Free energy of the Ising antiferromagnet on the kagome lattice with two types of bond

The infinite kagome lattice has sites A, B and C in each cell (x,y). With a bare letter meaning cell 0, the bonds of type 1 are the translates of A–B, A–B(−1,0), A–C, A–C(0,−1) and B–C; those of type 2 are the translates of B–C(1,−1). Each site has a spin + or −, and δᵢⱼ is 1 for equal spins and 0 otherwise. The Boltzmann weight has a factor (2/5)^δᵢⱼ for each bond of type 1 and (7/8)^δᵢⱼ for each bond of type 2. Up to a shift of the energy's zero, that is H = −ΣJσᵢσⱼ with βJ₁ = −0.458 and βJ₂ = −0.067. Z sums these weights on a box of N sites with free boundaries. Bound p = lim (ln Z)/N, which is −βf per site.

Bounds are rounded outwards (lower ones down, upper ones up). Gaps and percentages come from the printed numbers.

Give the states +, − independent probabilities (3/11, 8/11) on A; (5/8, 3/8) on B and C. By Gibbs–Bogoliubov, p is at least any state's entropy plus its mean log weight, here 0.6364 + 0.7680 ln(2/5) + (17/96) ln(7/8), so p ≥ −0.0910.

Order the sites by y, then x, then letter, and write the weight as a product of one factor W per site, which depends on that site and on a few earlier ones, its shield. Summing over the last site turns its W into a number R(shield), and so on backwards, so each site multiplies Z by between min R and max R. Moving a positive factor from some sites in one W to their translates in another leaves p unchanged, and can make R more even. Each site is numbered 0, and its shield 1, 2, … is the first k of its list.
A: B(−1,0), C(0,−1), C(1,−1), C(−1,0), C(2,−1), C(−2,0), C(3,−1), C(−3,0), C(4,−1), C(−4,0), C(5,−1)
B: A, C(1,−1), C(2,−1), C(−1,0), C(3,−1), C(−2,0), C(4,−1), C(−3,0), C(5,−1), C(−4,0), C(6,−1)
C: B, A, C(−1,0), C(−2,0), C(1,−1), C(2,−1), C(−3,0), C(3,−1), C(4,−1), C(−4,0), C(5,−1)
Shield states are listed up to reversing all spins.

With nothing moved, only the sites that interact with site 0 matter.
A: W = (2/5)^(δ₀₁ + δ₀₂), so R(++) = 4/25 + 1 = 29/25, R(+−) = 2×2/5 = 4/5.
B: W = (2/5)^δ₀₁ · (7/8)^δ₀₂, so R(++) = 7/20 + 1 = 27/20, R(+−) = 2/5 + 7/8 = 51/40.
C: W = (2/5)^(δ₀₁ + δ₀₂), so R(++) = 4/25 + 1 = 29/25, R(+−) = 2×2/5 = 4/5.
Hence 4/5 × 51/40 × 4/5 ≤ e^(3p) ≤ 29/25 × 27/20 × 29/25, and −0.068 ≤ p ≤ 0.199.

At k = 2, move factors from 1,2 of A to 0,2 of B and 1,2 of C to 0,1 of B.
A: W = (2/5)^(δ₀₁ + δ₀₂) · (20/29)^δ₁₂, and R = 16/145 + 20/29 = 4/5 always.
B: W = (2/5)^δ₀₁ · (7/8)^δ₀₂ · (29/20)^(δ₀₁ + δ₀₂), so R(++) = 0.736 + 1 = 1.736, R(+−) = 0.580 + 1.269 = 1.849.
C: W = (2/5)^(δ₀₁ + δ₀₂) · (20/29)^δ₁₂, and R = 16/145 + 20/29 = 4/5 always.
Hence, rounding outwards, 4/5 × 1.735 × 4/5 ≤ e^(3p) ≤ 4/5 × 1.849 × 4/5, and 0.034 ≤ p ≤ 0.057.

At k = 3, move factors from 1,2 of A to 0,2 of B; 1,3 of A to 0,3 of B; 2,3 of A to 3,0 of C; 1,2 of B to 0,3 of A and 1,2 of C to 0,1 of B.
A: W = (2/5)^(δ₀₁ + δ₀₂) · (20/29)^δ₁₂ · (44/45)^(δ₁₃ + δ₂₃) · (16/17)^δ₀₃, so R(+++) = 0.09929 + 0.65934 = 0.75863, R(++−) = 0.11034 + 0.64909 = 0.75943, R(+−+) = R(+−−) = 0.368105 + 0.391111 ≈ 0.75922.
B: W = (2/5)^δ₀₁ · (7/8)^δ₀₂ · (29/20)^δ₀₂ · (45/44)^δ₀₃ · (17/16)^δ₁₂ · (19/13)^δ₀₁, so R(+++) = 0.8060 + 1.0625 = 1.8685, R(++−) = 0.7881 + 1.0866 = 1.8747, R(+−+) = 0.5979 + 1.2688 = 1.8667, R(+−−) = 0.5846 + 1.2976 = 1.8822.
C: W = (2/5)^(δ₀₁ + δ₀₂) · (45/44)^δ₀₃ · (13/19)^δ₁₂, so R(+++) = 0.11196 + 0.68421 = 0.79617, R(++−) = 0.10947 + 0.69976 = 0.80923, R(+−+) = R(+−−) = 0.40909 + 0.40000 = 0.80909.
Hence, rounding outwards, 0.75863 × 1.8666 × 0.79617 ≤ e^(3p) ≤ 0.75944 × 1.8823 × 0.80924, and 0.0399 ≤ p ≤ 0.0486.

At k = 4, move factors from 1,2 of A to 0,2 of B; 1,3 of A to 0,3 of B; 2,3 of A to 3,0 of C; 1,2 of B to 0,3 of A; 1,2 of C to 0,1 of B and 1,3 of C to 0,4 of B.
A: W = (2/5)^(δ₀₁ + δ₀₂) · (20/29)^δ₁₂ · (45/46)^(δ₁₃ + δ₂₃) · (49/52)^δ₀₃, so R(++++) = R(+++−) = 0.099507 + 0.659996 ≈ 0.75950, R(++−+) = R(++−−) = 0.11034 + 0.64987 = 0.76021, and otherwise R = 0.76003.
B: W = (2/5)^δ₀₁ · (7/8)^δ₀₂ · (29/20)^(δ₀₁ + δ₀₂) · (46/45)^δ₀₃ · (52/49)^δ₁₂ · (123/124)^δ₀₄, so R(++++) = 1.8531, R(+++−) = 0.798283 + 1.052666 ≈ 1.8509, R(++−+) = 1.8594, R(++−−) = 1.8570, R(+−++) = 1.8569, R(+−+−) = 1.8514, R(+−−+) = 0.57532 + 1.29694 ≈ 1.8723, R(+−−−) = 1.8665.
C: W = (2/5)^(δ₀₁ + δ₀₂) · (46/45)^δ₀₃ · (20/29)^δ₁₂ · (124/123)^δ₁₃, so R(++++) = R(+++−) = 0.113714 + 0.695262 ≈ 0.80898, R(++−+) = R(++−−) = 0.110345 + 0.704981 ≈ 0.81533, R(+−++) = R(+−+−) = 0.412213 + 0.403252 ≈ 0.81547, R(+−−+) = R(+−−−) = 0.40000 + 0.40889 = 0.80889.
Hence, rounding outwards, 0.75950 × 1.8509 × 0.80888 ≤ e^(3p) ≤ 0.76022 × 1.8723 × 0.81547, and 0.0428 ≤ p ≤ 0.0497.

Next, arbitrary moved factors are optimized for each side separately, the lower one by a local search. The upper bound is then the Markov entropy decomposition, which replaces the entropy per site by that of a site given its shield. Gaps are relative to Δ = p + 0.0927, the gain over uniformly random states, which is 0.138 at the midpoint of the best bounds.
k | shield states | p ≥ | p ≤ | gap/Δ | time
2 | 6 | 0.035 | 0.057 | 16% | 0.1 s
3 | 12 | 0.0439 | 0.0478 | 2.8% | 0.1 s
4 | 24 | 0.0444 | 0.0469 | 1.8% | 0.1 s
5 | 48 | 0.04532 | 0.04592 | 0.43% | 0.2 s
7 | 192 | 0.045576 | 0.045654 | 0.057% | 0.3 s
9 | 768 | 0.0456122 | 0.0456181 | 0.0043% | 2 s
11 | 3,072 | 0.04561490 | 0.04561536 | 0.00033% | 10 s

Adding C(1,−1) for A, C(2,−1) for B and C(−1,0) for C at k = 3 divides the gap by 5.6, while adding C(−1,0) for A, C(−1,0) for B and C(−2,0) for C at k = 4 removes 36% of it. The Bethe approximation, 0.0772, lies 23% of Δ above the best upper bound. At k = 7, the upper bound is 0.199 with nothing moved, no better with one-site factors, 0.045658 with pairs, no better with triples and 0.045654 with four-site factors, as with all factors.

The local distribution that attains the k = 11 upper bound has, uncertified, ⟨δᵢⱼ⟩ = 0.340 on type 1 and ⟨δᵢⱼ⟩ = 0.557 on type 2, against 0.461 and 0.531 in the product state. With the weight (7/8)^(δᵢⱼ) changed to w^(δᵢⱼ), the bounds on p are these.
w | product state ≥ | k = 7 ≥ | k = 7 ≤
2/3 | −0.138 | −0.0018788 | −0.0018734
4/5 | −0.107 | 0.029275 | 0.029314
5/6 | −0.100 | 0.036621 | 0.036675
7/8 | −0.091 | 0.045576 | 0.045654
10/11 | −0.084 | 0.052725 | 0.052825
8/7 | −0.042 | 0.09794 | 0.09823